The best order of 7 unequal ions in a quartic well

7 classical particles move on the x axis: 2 of kind A (charge q = 1, trap energy 0.25x⁴), 2 of kind B (charge q = 2, trap energy 0.5x⁴), 2 of kind C (charge q = 6, trap energy 1.5x⁴) and 1 of kind D (charge q = 9, trap energy 2.25x⁴). A pair at distance r adds qq′/r. Find the order in the ground state, and enclose its energy E₀.

Bounds, including the cost of other orders, are rounded outwards (lower ones down, upper ones up), and the closest rival's energy down and its slack up. Percentages come from the printed bounds.

In a fixed order each pair energy is convex in x′ − x, so it lies above its tangent at trial positions, a constant force qq′/r². The particles then decouple. With G the net force on one from the others, minimizing qx⁴/4 − Gx gives E ≥ E_trial − Σ [qx⁴/4 − Gx + ¾(G⁴/q)^(1/3)] for that whole order. Take ACCBBDA at −2.46, −1.74, −0.7, 0.1, 0.64, 1.56, 2.42. For each later particle, a row gives the distance, the pair energy and the force on that particle.
A₁ | 0.72, 8.3333, 11.574 | 1.76, 3.4091, 1.937 | 2.56, 0.7813, 0.305 | 3.1, 0.6452, 0.208 | 4.02, 2.2388, 0.557 | 4.88, 0.2049, 0.042
C₂ | 1.04, 34.6154, 33.284 | 1.84, 6.5217, 3.544 | 2.38, 5.042, 2.118 | 3.3, 16.3636, 4.959 | 4.16, 1.4423, 0.347
C₃ | 0.8, 15, 18.75 | 1.34, 8.9552, 6.683 | 2.26, 23.8938, 10.572 | 3.12, 1.9231, 0.616
B₄ | 0.54, 7.4074, 13.717 | 1.46, 12.3288, 8.444 | 2.32, 0.8621, 0.372
B₅ | 0.92, 19.5652, 21.267 | 1.78, 1.1236, 0.631
D₆ | 0.86, 10.4651, 12.169
particle | G | qx³ | slack
A₁ | −14.623 | −14.887 | 0.0019
C₂ | −32.678 | −31.608 | 0.010
C₃ | −1.4 | −2.058 | 0.027
B₄ | 0.066 | 0.002 | 0.0093
B₅ | 0.828 | 0.524 | 0.017
D₆ | 33.63 | 34.168 | 0.0022
A₇ | 14.177 | 14.172 | 5.8×10⁻⁷
The rows' pair energies sum to 15.6126 + 63.985 + 49.7721 + 20.5983 + 20.6888 + 10.4651, and the trap adds 45.2489. The minimum for ACCBBDA is therefore in [226.303, 226.371].

trial for ACCBBDA | lower | upper | gap/E₀
equal spacing 0.8 from −2.4, matched to the equilibrium | 120 | 232 | 49%
equilibrium rounded to 0.1 | 218.4 | 227.0 | 3.8%
equilibrium rounded to 0.01 | 226.303 | 226.371 | 0.030%
equilibrium rounded to 0.001 | 226.353 | 226.366 | 0.0057%

The closest rival, ACCBADB, taken at −2.453, −1.738, −0.684, 0.124, 0.575, 1.377, 2.306, has the unbalanced forces −0.006, −0.051, 0.022, 0.001, −0.001, −0.006, 0.004, so it can't go below its energy less its slack, 226.696 − 0.001 = 226.695. Certifying all 318 orders (up to reflection) at their equilibria, in interval arithmetic, took 0.4 s. The table has the lowest 14 and the highest two.
rank | order | spacings | E, at least
1 | ACCBBDA | 0.71, 1.05, 0.80, 0.54, 0.91, 0.86 | 226.3655
2 | ACCBADB | 0.71, 1.05, 0.81, 0.45, 0.80, 0.93 | 226.696
3 | ACBCBDA | 0.71, 0.75, 0.79, 0.82, 0.94, 0.86 | 226.717
4 | ACCABDB | 0.71, 1.05, 0.68, 0.45, 0.93, 0.93 | 226.723
5 | ADABCCB | 0.86, 0.79, 0.45, 0.81, 1.07, 0.78 | 226.776
6 | ADBACCB | 0.86, 0.92, 0.44, 0.68, 1.06, 0.78 | 226.783
7 | ADBCACB | 0.86, 0.94, 0.83, 0.68, 0.66, 0.78 | 226.822
8 | ADACBCB | 0.86, 0.82, 0.71, 0.80, 0.77, 0.78 | 226.900
9 | ACACBDB | 0.71, 0.65, 0.67, 0.83, 0.96, 0.93 | 226.918
10 | AADBCCB | 0.37, 0.78, 0.96, 0.84, 1.08, 0.78 | 227.031
11 | ACBCADB | 0.71, 0.76, 0.79, 0.73, 0.84, 0.93 | 227.086
12 | ABCCBDA | 0.45, 0.74, 1.09, 0.84, 0.95, 0.87 | 227.142
13 | BCCAADB | 0.78, 1.07, 0.69, 0.36, 0.80, 0.93 | 227.158
14 | AACCBDB | 0.36, 0.64, 1.08, 0.84, 0.96, 0.93 | 227.160
317 | BBAACDC | 0.49, 0.37, 0.30, 0.61, 1.33, 1.23 | 232.77
318 | BAABCDC | 0.39, 0.29, 0.37, 0.73, 1.33, 1.23 | 232.94
The first equilibrium's energy is at most 226.3656. So 226.3655 ≤ E₀ ≤ 226.3656, and the ground state is ACCBBDA. Any inequivalent order costs at least 0.33 more, about 0.15% of E₀.